From DQ towards DQG, one inequality at a time: triplet H₂AlB with Al–H1 at 1.9 Å, (4e, 5o)

The model geometry, chosen for the triplet, is planar C2v, with these bond lengths in Å: Al–B 2.08; each Al–H 1.59. Angle: H1–Al–H2 125°. From there Al–H1 is set to 1.9 Å, the pieces moving rigidly. H is the Coulomb Hamiltonian of 4 electrons in the 5 natural orbitals of a ³A″ CASSCF/cc-pVDZ solution, with 8 inner orbitals (7 a′, 1 a″) kept full. This finite model is defined by its integrals in double precision, and its lower bounds say nothing about the continuum.

Orbitals (Cs labels; main atomic weights; outer means beyond the valence shells):
1 (a′): σ(Al–H1); H1 1s 55%, Al 3p 29%
2 (a′): on B; B 2p 69%, B 2s 25%
3 (a″): π(Al–B); B 2p 84%, Al 3p 15%
4 (a′): σ*(Al–H1); H1 1s 42%, Al 3p 28%
5 (a″): outer

The determinant Φ with occupations |21100⟩ and unpaired spins up lies at −267.6041 hartree. E is H's lowest triplet eigenvalue, in millihartree (mEh) from there, and −E will be called the correlation energy. Starting from the DQ lower bound, how much does each short violated inequality of type G buy?

Energy bounds are rounded outwards (lower ones down, upper ones up). The gaps and percentages that follow come from the printed numbers.

⟨H⟩ is linear in the one- and two-electron density matrices (the moments), so its minimum under conditions that every state obeys is a lower bound, here certified in interval arithmetic. The minimizing moments are called the optimum. With annihilators a, occupations n = a†a and their total N, ⟨B†B⟩ ≥ 0 for any linear combination B of monomials aa (D), a†a† (Q) or a†a (G). With S_z = S = 1, the sum rules are ⟨X(N↑ − 3)⟩ = ⟨X(N↓ − 1)⟩ = ⟨XS₊⟩ = 0 for X = 1 or a†a.

Full CI (24 ³A″ functions) gives a state Ψ with the leading weights |21100⟩ 0.977, |01120⟩ 0.019, |01102⟩ 0.0024, |02110⟩ 0.00063, |10120⟩ 0.00031 and occupations 1.955, 1.000, 1.000, 0.040, 0.005. Ψ proves E ≤ −23.0672 and is numerically exact, so a lower bound's gap to that is its own slack. DQ gives E ≥ −23.836, a gap of 3.3% of the correlation energy, and DQG gives E ≥ −23.0675 (0.0013%, in 0.1 s). Each step below finds a few monomials that expose a violation in the last optimum, imposes the condition on all their combinations (a small block of its matrix), and minimizes again. Progress is given as a share of the way from DQ to DQG. Moments are uncertified, and those of the DQ optimum include the occupations 1.953, 1.000, 0.999, 0.042, 0.005.

Step 1. The optimum violates G on orbitals 1 [σ(Al–H1)], 3 [π(Al–B)], 4 [σ*(Al–H1)] and 5 [outer]. Take B₁ = a†₄↑a₁↑, B₂ = a†₁↓a₄↓ and B₃ = a†₃↑a₅↑.
rounded mean of | Ψ | DQ
B₁†B₁ = n₁↑(1−n₄↑) = n₁↑ − n₁↑n₄↑ | 0.9772 | 0.9762
B₂†B₂ = (1−n₁↓)n₄↓ = n₄↓ − n₁↓n₄↓ | 0.0196 | 0.0201
B₃†B₃ = (1−n₃↑)n₅↑ = n₅↑ − n₃↑n₅↑ | 0.0000 | 0.0014
B₁†B₂ = a†₁↑a₄↑a†₁↓a₄↓ = a†₁↑a†₁↓a₄↓a₄↑ | −0.1373 | −0.1376
B₁†B₃ = a†₁↑a₄↑a†₃↑a₅↑ = a†₁↑a†₃↑a₅↑a₄↑ | −0.0039 | −0.0350
B₂†B₃ = a†₄↓a₁↓a†₃↑a₅↑ = −a†₃↑a†₄↓a₅↑a₁↓ | 0.0006 | −0.0001
For B = B₁ + 5B₂ + 5B₃, the last column gives ⟨B†B⟩ = 0.9762 + 25×0.0201 + 25×0.0014 − 10×0.1376 − 10×0.0350 − 50×0.0001 = −0.2173, against 0.0852 in Ψ. Then E ≥ −23.677, up by 0.159, and 21% of the way.

Step 2. The optimum violates G on orbitals 1 [σ(Al–H1)], 3 [π(Al–B)], 4 [σ*(Al–H1)] and 5 [outer]. Take B₁ = a†₄↑a₁↓, B₂ = a†₁↑a₄↓ and B₃ = a†₃↑a₅↓.
rounded mean of | Ψ | after step 1
B₁†B₁ = n₁↓(1−n₄↑) = n₁↓ − n₁↓n₄↑ | 0.9771 | 0.9763
B₂†B₂ = (1−n₁↑)n₄↓ = n₄↓ − n₁↑n₄↓ | 0.0193 | 0.0199
B₃†B₃ = (1−n₃↑)n₅↓ = n₅↓ − n₃↑n₅↓ | 0.0000 | 0.0009
B₁†B₂ = a†₁↓a₄↑a†₁↑a₄↓ = −a†₁↑a†₁↓a₄↓a₄↑ | 0.1373 | 0.1374
B₁†B₃ = a†₁↓a₄↑a†₃↑a₅↓ = a†₁↓a†₃↑a₅↓a₄↑ | −0.0048 | −0.0152
B₂†B₃ = a†₄↓a₁↑a†₃↑a₅↓ = −a†₃↑a†₄↓a₅↓a₁↑ | −0.0007 | 0.0008
For B = B₁ − 6B₂ + 6B₃, the last column gives ⟨B†B⟩ = 0.9763 + 36×0.0199 + 36×0.0009 − 12×0.1374 − 12×0.0152 − 72×0.0008 = −0.1637, against 0.0171 in Ψ. Then E ≥ −23.621, up by 0.056, and 28% of the way.

Step 3. The optimum violates G on orbitals 1 [σ(Al–H1)], 2 [on B] and 4 [σ*(Al–H1)]. Take B₁ = a†₄↑a₁↓, B₂ = a†₁↑a₄↓ and B₃ = a†₂↑a₂↓.
rounded mean of | Ψ | after step 2
B₁†B₁ = n₁↓(1−n₄↑) = n₁↓ − n₁↓n₄↑ | 0.9771 | 0.9761
B₂†B₂ = (1−n₁↑)n₄↓ = n₄↓ − n₁↑n₄↓ | 0.0193 | 0.0201
B₃†B₃ = (1−n₂↑)n₂↓ = n₂↓ − n₂↑n₂↓ | 0.0001 | 0.0004
B₁†B₂ = a†₁↓a₄↑a†₁↑a₄↓ = −a†₁↑a†₁↓a₄↓a₄↑ | 0.1373 | 0.1372
B₁†B₃ = a†₁↓a₄↑a†₂↑a₂↓ = −a†₁↓a†₂↑a₄↑a₂↓ | −0.0079 | −0.0265
B₂†B₃ = a†₄↓a₁↑a†₂↑a₂↓ = −a†₂↑a†₄↓a₂↓a₁↑ | −0.0011 | −0.0013
For B = B₁ − 5B₂ + 6B₃, the last column gives ⟨B†B⟩ = 0.9761 + 25×0.0201 + 36×0.0004 − 10×0.1372 − 12×0.0265 + 60×0.0013 = −0.1190, against 0.0614 in Ψ. Then E ≥ −23.607, up by 0.014, and 30% of the way.

Step 4. The optimum violates G on orbital 5 [outer]. For B = a†₅↑a₅↓, B†B = (1−n₅↑)n₅↓ = n₅↓ − n₅↑n₅↓ has the rounded mean 0.0000 in Ψ, but −0.0009 in that optimum. Then E ≥ −23.406, up by 0.201, and 56% of the way.

Step 5. The optimum violates G on orbitals 1 [σ(Al–H1)], 3 [π(Al–B)], 4 [σ*(Al–H1)] and 5 [outer]. Take B₁ = a†₄↓a₁↓, B₂ = a†₁↑a₄↑ and B₃ = a†₃↑a₅↑.
rounded mean of | Ψ | after step 4
B₁†B₁ = n₁↓(1−n₄↓) = n₁↓ − n₁↓n₄↓ | 0.9772 | 0.9757
B₂†B₂ = (1−n₁↑)n₄↑ = n₄↑ − n₁↑n₄↑ | 0.0199 | 0.0209
B₃†B₃ = (1−n₃↑)n₅↑ = n₅↑ − n₃↑n₅↑ | 0.0000 | 0.0006
B₁†B₂ = a†₁↓a₄↓a†₁↑a₄↑ = a†₁↑a†₁↓a₄↓a₄↑ | −0.1373 | −0.1374
B₁†B₃ = a†₁↓a₄↓a†₃↑a₅↑ = a†₁↓a†₃↑a₅↑a₄↓ | 0.0009 | −0.0012
B₂†B₃ = a†₄↑a₁↑a†₃↑a₅↑ = −a†₃↑a†₄↑a₅↑a₁↑ | 0.0000 | −0.0023
For B = B₁ + 6B₂ + 7B₃, the last column gives ⟨B†B⟩ = 0.9757 + 36×0.0209 + 49×0.0006 − 12×0.1374 − 14×0.0012 − 84×0.0023 = −0.1013, against 0.0586 in Ψ. Then E ≥ −23.400, up by 0.006, and 57% of the way.

Step 6. The optimum violates G on orbitals 3 [π(Al–B)] and 4 [σ*(Al–H1)]. For B = a†₃↑a₄↓, B†B = (1−n₃↑)n₄↓ = n₄↓ − n₃↑n₄↓ has the rounded mean 0.0000 in Ψ, but −0.0005 in that optimum. Then E ≥ −23.384, up by 0.016, and 59% of the way.

Step 7. The optimum violates G on orbitals 1 [σ(Al–H1)] and 2 [on B]. Take B₁ = a†₂↑a₁↓ and B₂ = a†₁↑a₁↓.
rounded mean of | Ψ | after step 6
B₁†B₁ = n₁↓(1−n₂↑) = n₁↓ − n₁↓n₂↑ | 0.0000 | 0.0003
B₂†B₂ = (1−n₁↑)n₁↓ = n₁↓ − n₁↑n₁↓ | 0.0000 | 0.0001
B₁†B₂ = −n₁↓a†₁↑a₂↑ | 0.0000 | −0.0007
In the last column the cross term's size exceeds the Cauchy–Schwarz limit √(0.0003×0.0001) = 0.0002. For B = B₁ + B₂, ⟨B†B⟩ = 0.0003 + 0.0001 − 2×0.0007 = −0.0010, against 0.0000 in Ψ. Then E ≥ −23.375, up by 0.009, and 60% of the way.

Step 8. The optimum violates G on orbitals 1 [σ(Al–H1)] and 3 [π(Al–B)]. For B = a†₃↑a₁↓, B†B = n₁↓(1−n₃↑) = n₁↓ − n₁↓n₃↑ has the rounded mean 0.0000 in Ψ, but −0.0003 in that optimum. Then E ≥ −23.363, up by 0.012, and 62% of the way.

Step 9. The optimum violates G on orbitals 1 [σ(Al–H1)] and 5 [outer]. Take B₁ = a†₅↓a₁↓ and B₂ = a†₁↑a₅↑.
rounded mean of | Ψ | after step 8
B₁†B₁ = n₁↓(1−n₅↓) = n₁↓ − n₁↓n₅↓ | 0.9772 | 0.9760
B₂†B₂ = (1−n₁↑)n₅↑ = n₅↑ − n₁↑n₅↑ | 0.0024 | 0.0022
B₁†B₂ = a†₁↓a₅↓a†₁↑a₅↑ = a†₁↑a†₁↓a₅↓a₅↑ | −0.0482 | −0.0506
In the last column the cross term's size exceeds the Cauchy–Schwarz limit √(0.9760×0.0022) = 0.0463. For B = B₁ + 16B₂, ⟨B†B⟩ = 0.9760 + 256×0.0022 − 32×0.0506 = −0.0800, against 0.0492 in Ψ. Then E ≥ −23.346, up by 0.017, and 64% of the way.

Step 10. The optimum violates G on orbitals 1 [σ(Al–H1)], 2 [on B], 3 [π(Al–B)] and 5 [outer]. Take B₁ = a†₅↑a₁↓, B₂ = a†₁↑a₅↓ and B₃ = a†₂↑a₃↓.
rounded mean of | Ψ | after step 9
B₁†B₁ = n₁↓(1−n₅↑) = n₁↓ − n₁↓n₅↑ | 0.97715 | 0.97611
B₂†B₂ = (1−n₁↑)n₅↓ = n₅↓ − n₁↑n₅↓ | 0.00238 | 0.00245
B₃†B₃ = (1−n₂↑)n₃↓ = n₃↓ − n₂↑n₃↓ | 0.00000 | 0.00017
B₁†B₂ = a†₁↓a₅↑a†₁↑a₅↓ = −a†₁↑a†₁↓a₅↓a₅↑ | 0.04822 | 0.05044
B₁†B₃ = a†₁↓a₅↑a†₂↑a₃↓ = −a†₁↓a†₂↑a₅↑a₃↓ | 0.00054 | −0.00002
B₂†B₃ = a†₅↓a₁↑a†₂↑a₃↓ = −a†₂↑a†₅↓a₃↓a₁↑ | 0.00003 | −0.00059
For B = B₁ − 14B₂ − 11B₃, the last column gives ⟨B†B⟩ = 0.97611 + 196×0.00245 + 121×0.00017 − 28×0.05044 + 22×0.00002 − 308×0.00059 = −0.11672, against 0.09083 in Ψ. Then E ≥ −23.332, up by 0.014, and 66% of the way.

Some later steps, taken in the same way:
step | type | the block's lowest eigenvalue | E ≥ | of the way | gap over −E
15 | G | −0.00021 | −23.288 | 71% | 0.96%
20 | G | −0.00018 | −23.258 | 75% | 0.83%
30 | G | −0.00013 | −23.164 | 87% | 0.42%
40 | G | −0.000037 | −23.145 | 90% | 0.34%

At step 10, withdrawing the block of step 1, 2, 3, 4, 5, 6, 7, 8, 9 or 10 would cost 0.173, 0.075, 0.006, under 0.001, 0.003, 0.022, 0.011, 0.011, 0.015 or 0.014 mEh. After step 40, the whole matrix still has an eigenvalue of −0.00074 in G.